An off-centre donor in a parabolic wire and a parallel magnetic field

The confinement has ω_x = 1 and ω_y = 1, and B = 1 lies along z. In effective atomic units and without spin, H = ½(p + A)² + ½(x − 2)² + ½y² − 1/r, with A = (−½y, ½x, 0). Enclose E, the lowest level with even parity under z → −z, in the 3D continuum.

Bounds, including intermediate ones, are rounded outwards (lower ones down, upper ones up). Gaps and percentages come from the printed numbers.

Expanded, H = H₀ − 1/r with H₀ = ½p² + 0.625ρ² − 2x + ½L_z + 2, where ρ² = x² + y². Its normal modes have Ω⁴ − 3Ω² + 1 = 0, or Ω = 0.6180 and 1.618, and motion along z is free. So its spectrum in the sector starts at E₀ ≈ 1.118.

By the diamagnetic inequality, 0.35(p + A)² − 1/r ≥ −0.5/0.7. The rest of H is at least 0.5678, so E ≥ −0.1465. Giving 0.205p² to the attraction puts its level n = 1 at −0.5/0.41. Then H₀ − 0.205p² has Ω⁴ − 1.975Ω² + 0.23766 = 0, or Ω = 0.35878 and 1.3588; and a classical minimum of −82/195, so it's at least 0.4382. Together, E ≥ −0.7814. From above, the trial function e^(−λr) with nℓ, m = 1s, 0 has ⟨H⟩ = 0.5λ² − λ + 2 + 1.25/λ², and λ = 1.6 gives E ≤ 2.1683.

To prove E ≥ ε, show that H − ε has no negative eigenvalue. For a share t of the kinetic energy, write H − ε = [t(p² + λ²)/2 − 1/r] + W. The bracket is diagonal in the Sturmians, which are Coulomb functions with the common exponent λ and ⟨1/r⟩ = 1. Its entries are tλn − 1, with n = radial nodes + ℓ + 1, so only the first few are negative. If W ≥ 0, then W ≥ WP(PWP)⁻¹PW for any projector P (Aronszajn), and with P on a few Sturmians that leaves a finite matrix. For one function φ, with w = ⟨s, Wφ⟩ on each Sturmian s, the determinant changes sign, so that one negative eigenvalue is lifted, if ⟨φ, Wφ⟩ + Σw²/(tλn − 1) < 0. Sturmians left out of a table have w = 0.

Take t = 0.26, λ = 2.2 and ε = 0.13. Then H₀ − 0.13p² has Ω⁴ − 2.35Ω² + 0.455625 = 0, or Ω = 0.461769 and 1.46177; and a classical minimum of −26/135, so it's at least 0.76917. That is at least ε + tλ²/2 = 0.7592, so W ≥ 0. For the single Sturmian φ with nℓ, m = 1s, 0, which L_z annihilates,
  Wφ = [1.628/r − 0.55 + 0.625ρ² − 2x]φ.
The table has each operator's element between s and φ at λ = 1. By scaling, w is their sum with the weights −0.55/2.2 = −0.25, 0.625/2.2³ ≈ 0.058696 and −2/2.2² ≈ −0.41322, plus 1.628 for s = φ.
s (nℓ, m) | overlap | ρ² | x | w | tλn − 1 | w²/(tλn − 1)
1s, 0 | 1 | 2 | 0 | 1.495 | −0.428 | −5.222
2s, 0 | −√2/2 | −3√2 | 0 | −0.07225 | 0.144 | 0.03625
2p, 1 | 0 | 0 | −1 | 0.4132 | 0.144 | 1.186
2p, −1 | 0 | 0 | 1 | −0.4132 | 0.144 | 1.186
3s, 0 | 0 | 2√3 | 0 | 0.2033 | 0.716 | 0.05772
3p, 1 | 0 | 0 | 1/2 | −0.2066 | 0.716 | 0.05961
3p, −1 | 0 | 0 | −1/2 | 0.2066 | 0.716 | 0.05961
3d, 0 | 0 | −√6 | 0 | −0.1438 | 0.716 | 0.02888
4s, 0 | 0 | −1 | 0 | −0.05870 | 1.288 | 0.0027
4d, 0 | 0 | 1 | 0 | 0.05870 | 1.288 | 0.0027
The last column and ⟨φ, Wφ⟩ = 1.495 add up to −1.1 < 0. That lifts the bracket's only negative entry, so E ≥ 0.13.

Now P takes all Sturmians with n ≤ N. The upper bound is Rayleigh–Ritz's in the same shells, with its own λ, and both are checked in interval arithmetic.
N | functions | λ | t | lower | upper | gap/binding | seconds, given λ
1 | 1 | 2.3 | 0.24 | 0.16 | 2.2 | 5.0 | 0.03
2 | 4 | 2.1 | 0.19 | 0.46 | 1.36 | 2.2 | 0.04
3 | 10 | 2.5 | 0.13 | 0.55 | 1.08 | 1.3 | 0.04
5 | 35 | 3 | 0.082 | 0.646 | 0.84 | 0.48 | 0.05
7 | 84 | 3 | 0.077 | 0.682 | 0.751 | 0.17 | 0.1
10 | 220 | 3 | 0.074 | 0.7011 | 0.7167 | 0.038 | 0.4
14 | 560 | 3 | 0.072 | 0.7078 | 0.7103 | 0.0061 | 2
With E₀ ≈ 1.11803, the binding energy obeys 0.4077 ≤ E₀ − E ≤ 0.4103, and relative gaps use its lower end. The earlier lower bounds fall short of the best upper one by 210% (diamagnetic inequality), 366% (shared kinetic energy) and 142% (one-function projection).

Keeping only the lowest angular momenta, at N = 10 and the same λ, with t searched afresh:
max ℓ | its weight in ψ at N = 14 (uncertified) | lower | upper
0 | 0.2030 | 0.08 | 2.1
1 | 0.2970 | 0.43 | 1.30
2 | 0.2108 | 0.57 | 1.01
3 | 0.1366 | 0.637 | 0.88
4 | 0.0776 | 0.665 | 0.802

The best Ritz function's moments (uncertified), with the first trial's in brackets, are ⟨1/r⟩ ≈ 0.518 (1.60), ⟨x²⟩ ≈ 3.59 (0.391), ⟨y²⟩ ≈ 0.419 (0.391), ⟨z²⟩ ≈ 2.02 (0.391), ⟨x⟩ ≈ 1.76 (0) and ⟨L_z⟩ ≈ −1.55 (0).

Varying a factor on the confining frequencies:
factor | E₀ | binding at least | at most
0.3 | 0.5831 | 0.71097 | 0.71098
0.7 | 0.8602 | 0.46074 | 0.46172
1 | 1.118 | 0.4077 | 0.4103